A lower bound worked in full for Al₂O, (4e, 4o)

The model geometry is linear, with these bond lengths in Å: each Al–O 1.72. H is the Coulomb Hamiltonian of 4 electrons in the 4 natural orbitals of a ¹Ag CASSCF/cc-pVDZ solution, with 15 inner orbitals (6 ag, 1 b₂g, 1 b₃g, 5 b₁u, 1 b₂u, 1 b₃u) kept full.

Orbitals (D2h labels; outer means beyond the valence shells):
1 (b₂u), 2 (b₃u): O 2pπ
3 (b₂u), 4 (b₃u): partly outer O pπ

With E_pq = Σ_σ a†_pσ a_qσ, and leaving out the constant energy of the nuclei and inner orbitals, H = Σ h_pq E_pq + ½ Σ (pq|rs)(E_pq E_rs − δ_qr E_ps). The integrals below, rounded to whole millihartrees (mEh), define this finite model, whose lower bounds say nothing about the continuum. Those not related to them by permutation symmetry are zero.
h₁₁ = −2261, h₂₂ = −2261, h₃₃ = −1303, h₄₄ = −1303, h₁₃ = −552, h₂₄ = 552
(11|11) = 639, (22|22) = 639, (33|33) = 521, (44|44) = 521, (11|22) = 580, (11|33) = 561, (11|44) = 517, (22|33) = 517, (22|44) = 561, (33|44) = 479
(12|12) = 30, (13|13) = 158, (14|14) = 15, (23|23) = 15, (24|24) = 158, (34|34) = 21
(11|13) = 202, (11|24) = −179, (12|14) = −11, (12|23) = 11, (12|34) = −22, (13|22) = 179, (13|24) = −128, (13|33) = 183, (13|44) = 163, (14|23) = −15, (14|34) = 10, (22|24) = −202, (23|34) = −10, (24|33) = −163, (24|44) = −183

Enclose its lowest singlet energy E by a trial state and a certificate short enough to check.

Energy bounds are rounded outwards (lower ones down, upper ones up), and floors on eigenvalues and the certificate's constant are rounded down. Gaps come from the printed energies.

The determinant Φ with occupations |2200⟩ has E₀ = 2h₁₁ + 2h₂₂ + (11|11) + (22|22) + 4(11|22) − 2(12|12) = −5506. These orthogonal functions have its spin:
E₃₁E₄₂Φ, with squared norm 4 and coupling to Φ 4(13|24) − 2(14|23) = −482
E₃₁²Φ/2, with coupling to Φ (13|13) = 158, lies −2h₁₁ + 2h₃₃ − (11|11) + (33|33) − 4(11|22) + 4(22|33) + 2(12|12) − 2(23|23) = 1576 above it
E₄₂²Φ/2, with coupling to Φ (24|24) = 158
E₃₁²E₄₂²Φ/4, with coupling to Φ 0
On Φ and these, H − E₀ has the lower triangle [0; −482, 7474; 158, −468, 1576; 158, −468, 0, 1576; 0, −482, 158, 158, 3210]. The coefficients 1, 0.05, −0.08, −0.08, 0.02 give E ≤ −5506 − 53.1054/1.0232 ≤ −5557.90. Full CI, which is numerically exact, gives E ≤ −5559.147, so the correlation energy E₀ − E is 53.147 mEh.

On 4 electrons, H is a sum over pairs of K = (h + h′)/3 + v, where h and h′ act on the pair's two electrons and v is their repulsion. A singlet has on average 3 singlet and 3 triplet pairs. Each costs at least K's lowest eigenvalue for its spin (the D condition). The normalized pair 11 has 2×(−2261)/3 + 639 = −868.3, and 12 has (−2261 − 2261)/3 + 580 ± 30. Here are K's blocks, as rounded lower triangles, each with a floor on its eigenvalues that was proved by exact elimination.
Singlet 11, 13, 22, 24, 33, 44: [−868.3; 25.5, −469.0; 30.0, 15.6, −868.3; −15.6, −37.0, −25.5, −469.0; 158.0, −1.4, 15.0, −14.1, −347.7; 15.0, 14.1, 158.0, 1.4, 21.0, −347.7] ≥ −934.9
Singlet 12, 14, 23, 34: [−897.3; −6.0, −656.0; 6.0, −150.0, −656.0; −143.0, −11.0, 11.0, −368.7] ≥ −933.9
Triplet 12, 14, 23, 34: [−957.3; 16.0, −686.0; 16.0, 106.0, −686.0; −113.0, −31.0, −31.0, −410.7] ≥ −980.3
Triplet 13, 24: [−785.0; −7.0, −785.0] ≥ −792.0
So E ≥ −3×934.9 − 3×980.3 = −5745.6, a gap of 351% of the correlation energy.

Holes give the Q condition. The full shell has the Fock elements F₁₁ = −2261 + 639 + 2×580 − 30 + 2×561 − 158 + 2×517 − 15 = 1491, F₂₂ = −2261 + 639 + 2×580 − 30 + 2×517 − 15 + 2×561 − 158 = 1491, F₃₃ = −1303 + 521 + 2×561 − 158 + 2×517 − 15 + 2×479 − 21 = 2138, F₄₄ = −1303 + 521 + 2×517 − 15 + 2×561 − 158 + 2×479 − 21 = 2138, F₁₃ = 496 and F₂₄ = −496, and the energy tr(h + F) = 130. Its 4 holes have −F for h and the same repulsion, and form 3 singlet and 3 triplet pairs.
Singlet 11, 13, 22, 24, 33, 44: [−355.0; 51.9, −490.7; 30.0, 15.6, −355.0; −15.6, −37.0, −51.9, −490.7; 158.0, 25.0, 15.0, −14.1, −904.3; 15.0, 14.1, 158.0, −25.0, 21.0, −904.3] ≥ −960.9
Singlet 12, 14, 23, 34: [−384.0; −24.7, −677.7; 24.7, −150.0, −677.7; −143.0, 7.7, −7.7, −925.3] ≥ −960.8
Triplet 12, 14, 23, 34: [−444.0; −2.7, −707.7; −2.7, 106.0, −707.7; −113.0, −12.3, −12.3, −967.3] ≥ −991.6
Triplet 13, 24: [−806.7; −7.0, −806.7] ≥ −813.7
So E ≥ 130 − 3×960.9 − 3×991.6 = −5727.5, a gap of 317%.

Subtracting squares first does better. Let γ_pq = ⟨E_pq⟩ and Γ_pq,rs = Σ_στ ⟨a†_pσ a†_qτ a_sτ a_rσ⟩ = Γ_qp,sr = Γ_rs,pq in a real state, so that ⟨H⟩ = Σ h_pq γ_pq + ½ Σ (pr|qs) Γ_pq,rs. ‖B‖² is ⟨B†B⟩ summed over any spin components, and P†_pq = a†_p↑a†_q↓ + a†_q↑a†_p↓ (one term if p = q).
s₁ = ‖E₁₃ − E₂₄ + 0.2E₃₁ − 0.2E₄₂‖² = 0.04γ₁₁ + 0.04γ₂₂ + γ₃₃ + γ₄₄ + 1.04Γ₁₃,₃₁ + 1.04Γ₂₄,₄₂ + 0.4Γ₁₁,₃₃ − 0.8Γ₁₂,₃₄ − 2.08Γ₁₄,₃₂ + 0.4Γ₂₂,₄₄
s₂ = ‖P†₁₁ + P†₂₂ + 0.13P†₃₃ + 0.13P†₄₄‖² = 2.0338 − γ₁₁ − γ₂₂ − 0.0169γ₃₃ − 0.0169γ₄₄ + 0.5Γ₁₁,₁₁ + 0.5Γ₂₂,₂₂ + 0.00845Γ₃₃,₃₃ + 0.00845Γ₄₄,₄₄ + Γ₁₁,₂₂ + 0.13Γ₁₁,₃₃ + 0.13Γ₁₁,₄₄ + 0.13Γ₂₂,₃₃ + 0.13Γ₂₂,₄₄ + 0.0169Γ₃₃,₄₄
s₃ = ‖P†₁₂ + 0.12P†₂₃ − 0.12P†₁₄ − 0.08P†₃₄‖² = 2.0704 − 1.0144γ₁₁ − 1.0144γ₂₂ − 0.0208γ₃₃ − 0.0208γ₄₄ − 0.2592γ₁₃ + 0.2592γ₂₄ + Γ₁₂,₁₂ + Γ₁₂,₂₁ + 0.0144Γ₁₄,₁₄ + 0.0144Γ₁₄,₄₁ + 0.0144Γ₂₃,₂₃ + 0.0144Γ₂₃,₃₂ + 0.0064Γ₃₄,₃₄ + 0.0064Γ₃₄,₄₃ − 0.24Γ₁₂,₁₄ + 0.24Γ₁₂,₂₃ + 0.24Γ₁₂,₃₂ − 0.16Γ₁₂,₃₄ − 0.24Γ₁₂,₄₁ − 0.16Γ₁₂,₄₃ − 0.0288Γ₁₄,₂₃ − 0.0288Γ₁₄,₃₂ + 0.0192Γ₁₄,₃₄ + 0.0192Γ₁₄,₄₃ − 0.0192Γ₂₃,₃₄ − 0.0192Γ₂₃,₄₃
s₄ = ‖P†₂₂ − P†₁₁ + 0.07P†₄₄ − 0.07P†₃₃‖² = 2.0098 − γ₁₁ − γ₂₂ − 0.0049γ₃₃ − 0.0049γ₄₄ + 0.5Γ₁₁,₁₁ + 0.5Γ₂₂,₂₂ + 0.00245Γ₃₃,₃₃ + 0.00245Γ₄₄,₄₄ − Γ₁₁,₂₂ + 0.07Γ₁₁,₃₃ − 0.07Γ₁₁,₄₄ − 0.07Γ₂₂,₃₃ + 0.07Γ₂₂,₄₄ − 0.0049Γ₃₃,₄₄
s₅ = ‖E₁₄ + E₂₃‖² = γ₃₃ + γ₄₄ + Γ₁₄,₄₁ + Γ₂₃,₃₂ + 2Γ₁₃,₄₂
s₆ = ‖E₂₃ − E₁₄‖² = γ₃₃ + γ₄₄ + Γ₁₄,₄₁ + Γ₂₃,₃₂ − 2Γ₁₃,₄₂
s₇ = ‖E₁₃ + E₂₄‖² = γ₃₃ + γ₄₄ + Γ₁₃,₃₁ + Γ₂₄,₄₂ + 2Γ₁₄,₃₂
s₈ = ‖P†₁₄ + P†₂₃‖² = 4 − γ₁₁ − γ₂₂ − γ₃₃ − γ₄₄ + Γ₁₄,₁₄ + Γ₁₄,₄₁ + Γ₂₃,₂₃ + Γ₂₃,₃₂ + 2Γ₁₄,₂₃ + 2Γ₁₄,₃₂
s₉ = ‖P†₂₂ − 0.22P†₂₄ + 0.09P†₄₄ + 0.07P†₁₃‖² = 1.1147 − 0.0049γ₁₁ − 1.0484γ₂₂ − 0.0049γ₃₃ − 0.0565γ₄₄ + 0.4796γ₂₄ + 0.0049Γ₁₃,₁₃ + 0.0049Γ₁₃,₃₁ + 0.5Γ₂₂,₂₂ + 0.0484Γ₂₄,₂₄ + 0.0484Γ₂₄,₄₂ + 0.00405Γ₄₄,₄₄ + 0.14Γ₁₃,₂₂ − 0.0308Γ₁₃,₂₄ − 0.0308Γ₁₃,₄₂ + 0.0126Γ₁₃,₄₄ − 0.44Γ₂₂,₂₄ + 0.09Γ₂₂,₄₄ − 0.0396Γ₂₄,₄₄
s₁₀ = ‖P†₁₁ + 0.22P†₁₃ + 0.09P†₃₃ − 0.07P†₂₄‖² = 1.1147 − 1.0484γ₁₁ − 0.0049γ₂₂ − 0.0565γ₃₃ − 0.0049γ₄₄ − 0.4796γ₁₃ + 0.5Γ₁₁,₁₁ + 0.0484Γ₁₃,₁₃ + 0.0484Γ₁₃,₃₁ + 0.0049Γ₂₄,₂₄ + 0.0049Γ₂₄,₄₂ + 0.00405Γ₃₃,₃₃ + 0.44Γ₁₁,₁₃ − 0.14Γ₁₁,₂₄ + 0.09Γ₁₁,₃₃ − 0.0308Γ₁₃,₂₄ + 0.0396Γ₁₃,₃₃ − 0.0308Γ₁₃,₄₂ − 0.0126Γ₂₄,₃₃

In ⟨H⟩ − 277s₁ − 43s₂ − 89s₃ − 15s₄ − 38.1s₅ − 59.4s₆ − 58.1s₇ − 20.3s₈ − 147s₉ − 147s₁₀, these coefficients change:
constant: −2.0338×43 − 2.0704×89 − 2.0098×15 − 4×20.3 − 1.1147×147 − 1.1147×147 ≥ −710.79
γ₁₁: −2261 − 0.04×277 + 43 + 1.0144×89 + 15 + 20.3 + 0.0049×147 + 1.0484×147 ≈ −1948.66
γ₂₂: −2261 − 0.04×277 + 43 + 1.0144×89 + 15 + 20.3 + 1.0484×147 + 0.0049×147 ≈ −1948.66
γ₃₃: −1303 − 277 + 0.0169×43 + 0.0208×89 + 0.0049×15 − 38.1 − 59.4 − 58.1 + 20.3 + 0.0049×147 + 0.0565×147 ≈ −1703.62
γ₄₄: −1303 − 277 + 0.0169×43 + 0.0208×89 + 0.0049×15 − 38.1 − 59.4 − 58.1 + 20.3 + 0.0565×147 + 0.0049×147 ≈ −1703.62
γ₁₃: −1104 + 0.2592×89 + 0.4796×147 = −1010.43
γ₂₄: 1104 − 0.2592×89 − 0.4796×147 = 1010.43
Γ₁₁,₁₁: 319.5 − 0.5×43 − 0.5×15 − 0.5×147 = 217
Γ₁₂,₁₂: 580 − 89 = 491
Γ₁₂,₂₁: 30 − 89 = −59
Γ₁₃,₁₃: 561 − 0.0049×147 − 0.0484×147 ≈ 553.16
Γ₁₃,₃₁: 158 − 1.04×277 − 58.1 − 0.0049×147 − 0.0484×147 ≈ −196.02
Γ₁₄,₁₄: 517 − 0.0144×89 − 20.3 ≈ 495.42
Γ₁₄,₄₁: 15 − 0.0144×89 − 38.1 − 59.4 − 20.3 ≈ −104.08
Γ₂₂,₂₂: 319.5 − 0.5×43 − 0.5×15 − 0.5×147 = 217
Γ₂₃,₂₃: 517 − 0.0144×89 − 20.3 ≈ 495.42
Γ₂₃,₃₂: 15 − 0.0144×89 − 38.1 − 59.4 − 20.3 ≈ −104.08
Γ₂₄,₂₄: 561 − 0.0484×147 − 0.0049×147 ≈ 553.16
Γ₂₄,₄₂: 158 − 1.04×277 − 58.1 − 0.0484×147 − 0.0049×147 ≈ −196.02
Γ₃₃,₃₃: 260.5 − 0.00845×43 − 0.00245×15 − 0.00405×147 ≈ 259.5
Γ₃₄,₃₄: 479 − 0.0064×89 ≈ 478.43
Γ₃₄,₄₃: 21 − 0.0064×89 ≈ 20.43
Γ₄₄,₄₄: 260.5 − 0.00845×43 − 0.00245×15 − 0.00405×147 ≈ 259.5
Γ₁₁,₁₃: 404 − 0.44×147 = 339.32
Γ₁₁,₂₂: 30 − 43 + 15 = 2
Γ₁₁,₂₄: −22 + 0.14×147 = −1.42
Γ₁₁,₃₃: 158 − 0.4×277 − 0.13×43 − 0.07×15 − 0.09×147 = 27.33
Γ₁₁,₄₄: 15 − 0.13×43 + 0.07×15 = 10.46
Γ₁₂,₁₄: −358 + 0.24×89 = −336.64
Γ₁₂,₂₃: 22 − 0.24×89 = 0.64
Γ₁₂,₃₂: 358 − 0.24×89 = 336.64
Γ₁₂,₃₄: −256 + 0.8×277 + 0.16×89 = −20.16
Γ₁₂,₄₁: −22 + 0.24×89 = −0.64
Γ₁₂,₄₃: −30 + 0.16×89 = −15.76
Γ₁₃,₂₂: 22 − 0.14×147 = 1.42
Γ₁₃,₂₄: −44 + 0.0308×147 + 0.0308×147 ≈ −34.94
Γ₁₃,₃₃: 366 − 0.0396×147 ≈ 360.18
Γ₁₃,₄₂: −30 − 2×38.1 + 2×59.4 + 0.0308×147 + 0.0308×147 ≈ 21.66
Γ₁₃,₄₄: 20 − 0.0126×147 ≈ 18.15
Γ₁₄,₂₃: −44 + 0.0288×89 − 2×20.3 ≈ −82.04
Γ₁₄,₃₂: −256 + 2.08×277 + 0.0288×89 − 2×58.1 − 2×20.3 ≈ 165.92
Γ₁₄,₃₄: 326 − 0.0192×89 ≈ 324.29
Γ₁₄,₄₃: 20 − 0.0192×89 ≈ 18.29
Γ₂₂,₂₄: −404 + 0.44×147 = −339.32
Γ₂₂,₃₃: 15 − 0.13×43 + 0.07×15 = 10.46
Γ₂₂,₄₄: 158 − 0.4×277 − 0.13×43 − 0.07×15 − 0.09×147 = 27.33
Γ₂₃,₃₄: −20 + 0.0192×89 ≈ −18.29
Γ₂₃,₄₃: −326 + 0.0192×89 ≈ −324.29
Γ₂₄,₃₃: −20 + 0.0126×147 ≈ −18.15
Γ₂₄,₄₄: −366 + 0.0396×147 ≈ −360.18
Γ₃₃,₄₄: 21 − 0.0169×43 + 0.0049×15 ≈ 20.35
Sharing each, unrounded, among its equal moments gives new integrals, and a new K.
Singlet 11, 13, 22, 24, 33, 44: [−865.11; 1.77, −860.28; 2.00, 1.00, −865.11; −1.00, −6.64, −1.77, −860.28; 27.33, 16.52, 10.46, −12.83, −616.74; 10.46, 12.83, 27.33, −16.52, 20.35, −616.74] ≥ −868.51
Singlet 12, 14, 23, 34: [−867.11; −0.24, −826.09; 0.24, 41.94, −826.09; −17.96, 2.89, −2.89, −636.89] ≥ −868.51
Triplet 12, 14, 23, 34: [−749.11; 0.41, −617.93; 0.41, −123.98, −617.93; −2.20, −15.41, −15.41, −677.75] ≥ −749.20
Triplet 13, 24: [−468.25; −28.30, −468.25] ≥ −496.55
So E ≥ −710.79 − 3×868.51 − 3×749.20 = −5563.92, a gap of 9.0%, and with the short trial state −5563.92 ≤ E ≤ −5557.90.

What each square buys, with the weights optimized afresh each time:
square | E ≥ with those up to it | E ≥ with all but it
s₁ | −5648.6 | −5700.3
s₂ | −5605.6 | −5618.2
s₃ | −5604.3 | −5605.3
s₄ | −5602.0 | −5565.2
s₅ | −5598.8 | −5565.0
s₆ | −5598.4 | −5566.6
s₇ | −5598.4 | −5567.0
s₈ | −5598.4 | −5563.7
s₉ | −5598.4 | −5598.4
s₁₀ | −5563.7 | −5598.4

A semidefinite program over all squares of aa, a†a† and a†a (DQG) certifies −5559.985 (a gap of 1.6%, in 0.06 s). Adding T1 and T2′, the sums of two squares of cubic operators whose three-electron terms cancel, gives −5559.349 (a gap of 0.38%, in 0.1 s).